Local energies for the Bose–Hubbard model on a graph of five sites and five bonds

The bonds ⟨ij⟩ are 1–2, 2–3, 2–4, 3–4, 4–5. N bosons have H = −Σ t(bᵢ†bⱼ + bⱼ†bᵢ) + Σ U nᵢ(nᵢ − 1)/2. Enclose the lowest eigenvalue E₀ for
  (a) N = 2; t = 1; U = 2
  (b) N = 2; t = 1; U = 1
  (c) N = 2; t = 1; U = 8 on sites 2, 4 and 12 elsewhere

Bounds are rounded outwards (lower ones down, upper ones up). Percentages come from the rounded numbers as printed.

(a) Use the symmetric wavefunction ψ of the N positions, labelled by the sites' occupations. A hop from a site with n bosons then carries a factor n. No off-diagonal element is positive, so by Perron–Frobenius some ground state is nonnegative and has every symmetry. Up to the site permutation (1 5)(2 4), the amplitudes (with their weights) are ψ₁ on 20000 (2), ψ₂ on 11000 (4), ψ₃ on 10100 (4), ψ₄ on 10010 (4), ψ₅ on 10001 (2), ψ₆ on 02000 (2), ψ₇ on 01100 (4), ψ₈ on 01010 (2), ψ₉ on 00200 (1). The weight w counts the configurations that share an amplitude, times N!/Π nᵢ!. H is symmetric for the squared norm Σ wψ², and ⟨H⟩ = Σ wψ(Hψ)/Σ wψ². On the amplitudes, H acts as
  (Hψ)₁ = 2ψ₁ − 2ψ₂
  (Hψ)₂ = −ψ₁ − ψ₃ − ψ₄ − ψ₆
  (Hψ)₃ = −ψ₂ − ψ₄ − ψ₇
  (Hψ)₄ = −ψ₂ − ψ₃ − ψ₅ − ψ₈
  (Hψ)₅ = −2ψ₄
  (Hψ)₆ = −2ψ₂ + 2ψ₆ − 2ψ₇ − 2ψ₈
  (Hψ)₇ = −ψ₃ − ψ₆ − ψ₇ − ψ₈ − ψ₉
  (Hψ)₈ = −2ψ₄ − 2ψ₆ − 2ψ₇
  (Hψ)₉ = −4ψ₇ + 2ψ₉
The row sums are 0, −4, −3, −4, −2, −4, −5, −6, −2, so E₀ ≥ −6 (Gershgorin).

For any positive ψ, the lowest level is a weighted average of the entry-by-entry ratios Hψ/ψ, as the overlap of ψ with that nonnegative ground state shows. So the least ratio is a lower bound (Barta), while ⟨H⟩ is an upper bound. ψ = (1, 2, 2, 2, 1, 3, 3, 4, 2) gives Hψ = (−2, −8, −7, −9, −4, −12, −14, −16, −8), with ratios of about −2, −4, −3.5, −4.5, −4, −4, −4.67, −4, −4. The least gives E₀ ≥ −14/3 ≥ −4.6667, and ⟨H⟩ = (−4 − 64 − 56 − 72 − 8 − 72 − 168 − 128 − 16)/(2 + 16 + 16 + 16 + 2 + 18 + 36 + 32 + 4) = −294/71 ≤ −4.1408.

ψ = (3, 7, 7, 8, 4, 12, 14, 16, 9) gives Hψ = (−8, −30, −29, −34, −16, −50, −58, −68, −38), with ratios of about −2.67, −4.29, −4.14, −4.25, −4, −4.17, −4.14, −4.25, −4.22. The least gives E₀ ≥ −30/7 ≥ −4.2858, and ⟨H⟩ = (−48 − 840 − 812 − 1088 − 128 − 1200 − 3248 − 2176 − 342)/(18 + 196 + 196 + 256 + 32 + 288 + 784 + 512 + 81) = −9882/2363 ≤ −4.1819.

Hence −4.2858 ≤ E₀ ≤ −4.1819, a gap of 2.5% of the trial energy's depth below the best unsymmetrized configuration (at 0). Numerically (uncertified) E₀ ≈ −4.1854, so the lower bound has 97% of the slack.

(b) Now
  (Hψ)₁ = ψ₁ − 2ψ₂
  (Hψ)₂ = −ψ₁ − ψ₃ − ψ₄ − ψ₆
  (Hψ)₃ = −ψ₂ − ψ₄ − ψ₇
  (Hψ)₄ = −ψ₂ − ψ₃ − ψ₅ − ψ₈
  (Hψ)₅ = −2ψ₄
  (Hψ)₆ = −2ψ₂ + ψ₆ − 2ψ₇ − 2ψ₈
  (Hψ)₇ = −ψ₃ − ψ₆ − ψ₇ − ψ₈ − ψ₉
  (Hψ)₈ = −2ψ₄ − 2ψ₆ − 2ψ₇
  (Hψ)₉ = −4ψ₇ + ψ₉
The row sums are −1, −4, −3, −4, −2, −5, −5, −6, −3, so E₀ ≥ −6.

ψ = (2, 3, 3, 3, 2, 5, 5, 6, 4) gives Hψ = (−4, −13, −11, −14, −6, −23, −23, −26, −16), with ratios of about −2, −4.33, −3.67, −4.67, −3, −4.6, −4.6, −4.33, −4. The least gives E₀ ≥ −14/3 ≥ −4.6667, and ⟨H⟩ = (−16 − 156 − 132 − 168 − 24 − 230 − 460 − 312 − 64)/(8 + 36 + 36 + 36 + 8 + 50 + 100 + 72 + 16) = −781/181 ≤ −4.3149.

ψ = (3, 8, 8, 9, 5, 15, 15, 18, 11) gives Hψ = (−13, −35, −32, −39, −18, −67, −67, −78, −49), with ratios of about −4.33, −4.375, −4, −4.33, −3.6, −4.47, −4.47, −4.33, −4.45. The least gives E₀ ≥ −67/15 ≥ −4.4667, and ⟨H⟩ = (−78 − 1120 − 1024 − 1404 − 180 − 2010 − 4020 − 2808 − 539)/(18 + 256 + 256 + 324 + 50 + 450 + 900 + 648 + 121) ≤ −4.3608.

Hence −4.4667 ≤ E₀ ≤ −4.3608, a gap of 2.4% of the trial energy's depth below the best unsymmetrized configuration (at 0). Numerically E₀ ≈ −4.3684, so the lower bound has 93% of the slack.

(c) Now
  (Hψ)₁ = 12ψ₁ − 2ψ₂
  (Hψ)₂ = −ψ₁ − ψ₃ − ψ₄ − ψ₆
  (Hψ)₃ = −ψ₂ − ψ₄ − ψ₇
  (Hψ)₄ = −ψ₂ − ψ₃ − ψ₅ − ψ₈
  (Hψ)₅ = −2ψ₄
  (Hψ)₆ = −2ψ₂ + 8ψ₆ − 2ψ₇ − 2ψ₈
  (Hψ)₇ = −ψ₃ − ψ₆ − ψ₇ − ψ₈ − ψ₉
  (Hψ)₈ = −2ψ₄ − 2ψ₆ − 2ψ₇
  (Hψ)₉ = −4ψ₇ + 12ψ₉
The row sums are 10, −4, −3, −4, −2, 2, −5, −6, 8, so E₀ ≥ −6.

ψ = (1, 2, 2, 3, 2, 2, 3, 4, 1) gives Hψ = (8, −8, −8, −10, −6, −2, −12, −16, 0), with ratios of about 8, −4, −4, −3.33, −3, −1, −4, −4, 0. The least gives E₀ ≥ −4, and ⟨H⟩ = (16 − 64 − 64 − 120 − 24 − 8 − 144 − 128)/(2 + 16 + 16 + 36 + 8 + 8 + 36 + 32 + 1) = −536/155 ≤ −3.4580.

ψ = (2, 8, 9, 11, 6, 7, 14, 18, 4) gives Hψ = (8, −29, −33, −41, −22, −24, −52, −64, −8), with ratios of about 4, −3.625, −3.67, −3.73, −3.67, −3.43, −3.71, −3.56, −2. The least gives E₀ ≥ −41/11 ≥ −3.7273, and ⟨H⟩ = (32 − 928 − 1188 − 1804 − 264 − 336 − 2912 − 2304 − 32)/(8 + 256 + 324 + 484 + 72 + 98 + 784 + 648 + 16) = −4868/1345 ≤ −3.6193.

Hence −3.7273 ≤ E₀ ≤ −3.6193, a gap of 3.0% of the trial energy's depth below the best unsymmetrized configuration (at 0). Numerically E₀ ≈ −3.6329, so the lower bound has 87% of the slack.